A one-dimensional cluster A₂B with contact forces

The real line holds two bosons A of mass 2 and one particle B of mass 1. H = Σpᵢ²/2mᵢ + Σgᵢⱼδ(xᵢ − xⱼ) over three pairs (ħ = 1), where g(AA) = −1 and g(AB) = −1. Is A₂B stable, and where is the bottom E of its spectrum?

Decimal bounds, including those on the margin of stability, are rounded outwards (lower ones down, upper ones up). Percentages come from the printed bounds.

A pair of reduced mass μ has the cusp exp(−κ|x|), with κ = −μg: κ(AA) = 1 × 1 = 1 and κ(AB) = 1 × 2/3 = 2/3. So A₂ is bound at −½ × 1 × 1 = −1/2 and AB is bound at −½ × 2/3 × 1 = −1/3.

Hall–Post: the internal kinetic energy is the sum of the pairs' relative ones with weights (mᵢ + mⱼ)/5, and each weight divides that pair's energy. That gives E ≥ −(1/2)/(4/5) − 2 × (1/3)/(3/5) = −125/72 ≥ −1.73612.

Barta: E is at least the least Hψ/ψ of any positive ψ. The product ψ of the three cusps cancels every δ, and decays in each gap at the rate a = Σκ of the pairs spanning it. With vᵢ = −∂ᵢ ln ψ/mᵢ, the two orderings up to reflection have
ordering | a | v | Hψ/ψ = −Σ½mv² | probability
AAB | 5/3, 4/3 | −5/6, 1/6, 4/3 | −25/36 − 1/36 − 8/9 = −29/18 | 5/7
ABA | 5/3, 5/3 | −5/6, 0, 5/6 | −25/36 − 25/36 = −25/18 | 2/7
The least value, in AAB, proves E ≥ −29/18 ≥ −1.61112. The probabilities go as 1/Πa, halved for ABA with no separate mirror image, and averaging gives E ≤ −65/42 ≤ −1.54761.

The v need not be a gradient. Squaring ∂ᵢ + mᵢvᵢ proves E ≥ −max Σ½mv² whenever the separation speeds of two neighbours, before and after their exchange, add up to at least −2g: 2 for AA and 2 for AB. The optimum rounds to this, with v reversed and negated in mirror images.
ordering | v | Σ½mv²
AAB | −0.82, 0.18, 1.3 | 1.5498
ABA | −0.88, 0, 0.88 | 1.5488
In AAB, for instance, AA has 2 × 1 = 2 and AB has 1.12 + 0.88 = 2 with ABA. Hence E ≥ −1.5498.

For an upper bound, let the rate in a gap depend freely on the two groups that it separates: a = 1.7 for A–AB and 1.3 for B–A₂.
ordering | probability | v | Σ½mv² | contacts Σga
AAB | 0.7234 | −0.85, 0.2, 1.3 | 1.608 | −1.7 − 1.3 = −3
ABA | 0.2766 | −0.85, 0, 0.85 | 1.445 | −1.7 − 1.7 = −3.4
The unrounded entries give E ≤ −1.54808, and sums of 3, 8 and 24 such functions, with identical particles told apart and then symmetrized, give −1.54852, −1.54862 and −1.54870 (0.52 s).

Against E ≤ −1.54870, relative gaps are 12% for Hall–Post, 4.0% for Barta and 0.052% for the unrounded v, whose bound is −1.54951 (6 ms). Uncertified, the optimum's multipliers (and the trial state) give probability 0.731 (0.724) to AAB and 0.269 (0.276) to ABA, while ⟨δ⟩ is 1.20 (1.21) for AA and 0.95 (0.94) for AB.

Thresholds are −1/2 for B + A₂ and −1/3 for A + AB. So A₂B is stable, by at least 1.04870 and at most 1.04951, against B + A₂.